The best shape of cluster for the periodic Anderson model on the checkerboard lattice at n = 2

Spin-½ electrons move on an infinite two-dimensional lattice with sites A and B in each cell. Each site i also has a second orbital, labelled i′. Each cell's bonds, with the far end's cell offset in brackets, are of two types:
  α (sides): A–B, A–B(1,0), B–A(0,1), A–B(1,−1), with t = 1
  β (diagonals): A–A(1,0), B–B(0,1), with t = 0.25
Each site has six bonds.

  H = −Σ_bonds t T_ij + Σ_sites [U₂ d_i′ + ε′ n_i′ − v T_ii′],

with T_ij = Σ_σ (c†_iσ c_jσ + h.c.), n_i = n_i↑ + n_i↓ and d_i = n_i↑ n_i↓. Here U₂ = 2, ε′ = −1 and v = 1. There are n = 2 electrons per site, or 4 per cell, and e is the ground-state energy per site.

Which of these clusters of four sites gives the highest lower bound on e? Sites are named by position, so B10 is site B of cell (1,0).
  (a) A00 B00 B01 B02
  (b) A00 B00 A01 B01
  (c) A01 B01 B10 B11
  (d) A01 B10 A11 B11

Bounds are rounded outwards (lower ones down, upper ones up). Gaps come from the printed numbers.

Averaging a ground state over the lattice's symmetries keeps its energy and gives equivalent terms equal means. All sites are equivalent. So if a cluster operator h has the same total coefficient, for each type of term, as one cell of H − μ Σ (n_i + n_i′), then 2e − 4μ = ⟨h⟩, which is at least the lowest level λ of h over all sectors of particle number and Sᶻ. Each bound has its own best μ, and a cluster's means refer to a mixture of the lowest states of h with the right density. A cell has four α bonds and two β bonds, so with the sites numbered as listed, equal weights are:
cluster | bonds | shape | weight of a bond (α, β) | of a site
(a) | α 12, β 23 34 | path | 4, 1 | 1/2
(b) | α 12 23 34, β 24 | triangle, one dangling site | 4/3, 2 | 1/2
(c) | α 12 13 14, β 34 | triangle, one dangling site | 4/3, 2 | 1/2
(d) | α 12 14 23 34, β 13 24 | complete graph | 1, 1 | 1/2

Upper bounds come from trial states. Uncorrelated sites, filled at random so as to minimize just the on-site terms, have energy about −2.5616. A Hartree–Fock state (local spins up to 0.27 per orbital, hardly any net spin) gives e ≤ −3.2799. Separate strips holding 2/3 of the bonds, in matrix-product states of bond dimension 50, give e ≤ −3.1685. A gap is the distance from a lower bound to −3.2799, relative to the energy −2.5616 + 3.2799 = 0.7183 gained over the uncorrelated sites.

Each bound is at its best μ. N lists the particle numbers in one optimal mixture, with uncertified probabilities.
cluster | equal weights | optimized weights | gap | N | seconds
(a) | −5.8830 | −5.2860 | 279% | 7 (0.036), 8 (0.928), 9 (0.036) | 250
(b) | −4.4078 | −4.2207 | 131% | 8 | 25
(c) | −4.2347 | −3.9908 | 99% | 8 | 9
(d) | −3.8799 | −3.8799 | 84% | 8 | 3

Cluster (d) is best either way. Here a cluster with more bonds always gives the better optimized bound. Reweighting helps (a) most, by 0.5970.

The weights of (a), at μ = 0, round to
  h = −0.96 T_11′ − 1.04 T_22′ − 4 T_12 − 0.5 T_23 + 2.41 d_1′ + 1.59 d_2′ − 1.21 n_1′ − 0.79 n_2′.
With 0, 1, 2, … electrons the lowest levels are about 0.00, −4.33, −8.65, −9.87, −10.567, −10.572, −10.572, −10.572, −10.572, −10.572, −10.572, −10.572, −10.567, −9.87, −8.65, −4.33, 0.00. The proved minimum gives e ≥ −10.5721/2 ≥ −5.2861. A separate certificate, not shown, has less rounded coefficients, and its own minimum over all particle numbers gives −5.2860.

The weights of (c), at μ = 0.23, round to
  h = −1.56 T_11′ − 0.07 T_22′ − 0.37(T_33′ + T_44′)/2 − 1.09 T_12 − 2.91(T_13 + T_14)/2 − 0.5 T_34 + 2.86 d_1′ + 0.17 d_2′ + 0.97(d_3′ + d_4′)/2 − 1.73 n_1′ − 0.08 n_2′ − 0.65(n_3′ + n_4′)/2 + 0.06 n_1 + 0.11 n_2 − 0.63(n_3 + n_4)/2.
The levels are about 0.00, −3.39, −6.62, −7.75, −8.19, −8.56, −8.78, −8.885, −8.902, −8.893, −8.76, −8.62, −8.29, −7.93, −7.55, −4.79, −1.84. The proved minimum gives e ≥ [−8.9022 + 0.23 × 4]/2 = −3.9911. A separate certificate with less rounded coefficients gives −3.9908.

For (d) the weights, at μ = 0, round to
  h = −2(T_11′ + T_22′ + T_33′ + T_44′)/4 − 4(T_12 + T_14 + T_23 + T_34)/4 − 0.5(T_13 + T_24)/2 + 4(d_1′ + d_2′ + d_3′ + d_4′)/4 − 2(n_1′ + n_2′ + n_3′ + n_4′)/4.
The levels are about 0.00, −2.38, −4.76, −5.51, −6.25, −6.86, −7.46, −7.65, −7.760, −7.53, −7.16, −6.39, −5.61, −4.73, −3.85, −1.93, 0.00. The proved minimum gives e ≥ −7.7598/2 = −3.8799.

The gap 0.6000 of (d) splits among the terms of H by the difference of their uncertified means:
term | coefficient per site | mean in the bound | in the best trial state | part of the gap
T_ii′ | −1 | 1.291 | 1.324 | −0.033
T_ij on α bonds | −2 | 0.916 | 0.636 | 0.560
T_ij on β bonds | −0.25 | 0.199 | 0.153 | 0.012
d_i′ | 2 | 0.186 | 0.191 | 0.010
n_i′ | −1 | 1.078 | 1.027 | 0.051

Two shapes can share H, each adding its own λ. Pairing (d) with (c) gives −3.8365. No other pair was tried.

Result: −3.8365 ≤ e ≤ −3.2799, a gap of 77%. The lower bound comes from pairing (d) with (c), by a separate certificate that is not shown.

With U₂ tripled, the optimized bounds become (a) −5.2061, (b) −4.0597, (c) −3.7446 and (d) −3.5704, so the lead is unchanged.